Bound states of a waveguide junction with three leads

← A · · · ·
· B · · C →
← D · E F ·
· G H I J K
L M N O P ·

The lettered columns are 3, 1, 2, 3, 3 and 2 wide, and the rows, from the top, 3, 3, 3, 1 and 1 high. Each arrow continues its row or column to infinity. With hard walls, bound the eigenvalues λₙ of −∇² below the continuum.

Bounds are rounded outwards (lower ones down, upper ones up). Gaps and binding energies come from the printed numbers.

The leads are 3 wide, so the continuum's edge is π²/9 = 1.096623. Hersch's method gives each shared border its own number p, and adds p∫ψ² over that border to the energy on one side and −p∫ψ² on the other, which changes nothing in total. Each piece then separates into intervals with these Robin coefficients at their ends (∞ at walls), and λ₁ is at least the lowest piece's level. The table gives each interval's two coefficients and its ground state, with rounded constants and coordinates measured within the piece, and adds up the exact levels, each rounded down.

piece | x ends: ground state | y ends: ground state | level ≥
A | (0.73, ∞): sin(1.93(1−x)) | (−1.78, ∞): sinh(1.78(3−y)) | 3.732 − 3.169 = 0.563
B | (∞, ∞): sin(πx) | (−3.05, 1.78): cosh(3.05(3−y) + 0.67) | 9.869 − 9.303 = 0.566
C | (∞, 0.73): sin(0.775x) | (−0.38, ∞): sinh(0.219(3−y)) | 0.601 − 0.048 = 0.553
D | (0.73, ∞): sin(1.93(1−x)) | (−1.78, 3.05): sinh(1.78(3−y) + 0.67) | 3.732 − 3.169 = 0.563
E | (∞, −0.18): sin(0.374x) | (0.24, ∞): sin(0.643(3−y)) | 0.139 + 0.413 = 0.552
F | (0.18, ∞): sin(0.618(3−x)) | (0.24, 0.38): cos(0.419y − 0.52) | 0.382 + 0.175 = 0.557
G | (∞, −0.73): sin(0.876x) | (−0.74, 1.78): sinh(0.454(1−y) + 0.26) | 0.767 − 0.207 = 0.560
H | (0.73, −1.67): cosh(1.67x + 0.47) | (0.5, ∞): sin(1.84(1−y)) | −2.795 + 3.373 = 0.578
I | (1.67, 0.04): sin(0.462x + 0.27) | (0.86, −0.24): cos(0.584y − 0.97) | 0.213 + 0.341 = 0.554
J | (−0.04, 3.05): sin(0.445(3−x) + 0.15) | (0.9, −0.24): cos(0.602y − 0.98) | 0.198 + 0.362 = 0.560
K | (−3.05, ∞): sinh(3.05(2−x)) | (∞, ∞): sin(πy) | −9.303 + 9.869 = 0.566
L | (∞, −3.05): sinh(3.05x) | (∞, ∞): sin(πy) | −9.303 + 9.869 = 0.566
M | (3.05, −1.81): sinh(1.78x + 0.67) | (∞, 0.74): sin(1.94y) | −3.181 + 3.747 = 0.566
N | (1.81, −0.91): sinh(0.893x + 0.54) | (∞, −0.5): sin(1.17y) | −0.798 + 1.358 = 0.560
O | (0.91, −0.01): sin(0.382x + 0.40) | (∞, −0.86): sin(0.639y) | 0.146 + 0.408 = 0.554
P | (0.01, ∞): sin(0.530(3−x)) | (∞, −0.9): sin(0.542y) | 0.280 + 0.294 = 0.574

The leads at A, C and D, with p = −0.73, have π²/9 − 0.73² ≥ 0.563. So λ₁ ≥ 0.552.

Cutting off a lead 1.5 widths down with a Robin wall of coefficient κ leaves a tail that costs at least its threshold minus κ². So λₙ is at least the smaller of that and the cut region's n-th level, which finite elements bound by Lehmann–Goerisch. The same functions, with tails that decay at the rate κ, give upper bounds. Binding is the edge minus the upper bound.

n | κ | lower | upper | binding/edge | gap/binding
1 | 0.7001 | 0.606352 | 0.606356 | 44.7% | 0.00082%
2 | 0.2334 | 1.04209 | 1.04212 | 4.97% | 0.055%

Neumann cuts at the arrows' tails leave level 3 at or above 1.415, so exactly two levels lie below the edge. The maps give the trial probabilities in percent (uncertified), with the sign of ψ, or ± where both signs matter.

n = 1, with under 1% in the leads:
 · <1  ·  ·  ·  ·
 · <1  ·  ·  3  ·
 · <1  · 30 41  ·
 · <1 <1 11 11 <1
<1 <1 <1  2  2  ·

n = 2, with 35% in the leads:
  ·  <1   ·   ·   ·   ·
  ·  <1   ·   · +43   ·
  ·  <1   ·  −5 +11   ·
  ·  <1  <1  −4  −1  <1
 <1  <1  <1  −1  <1   ·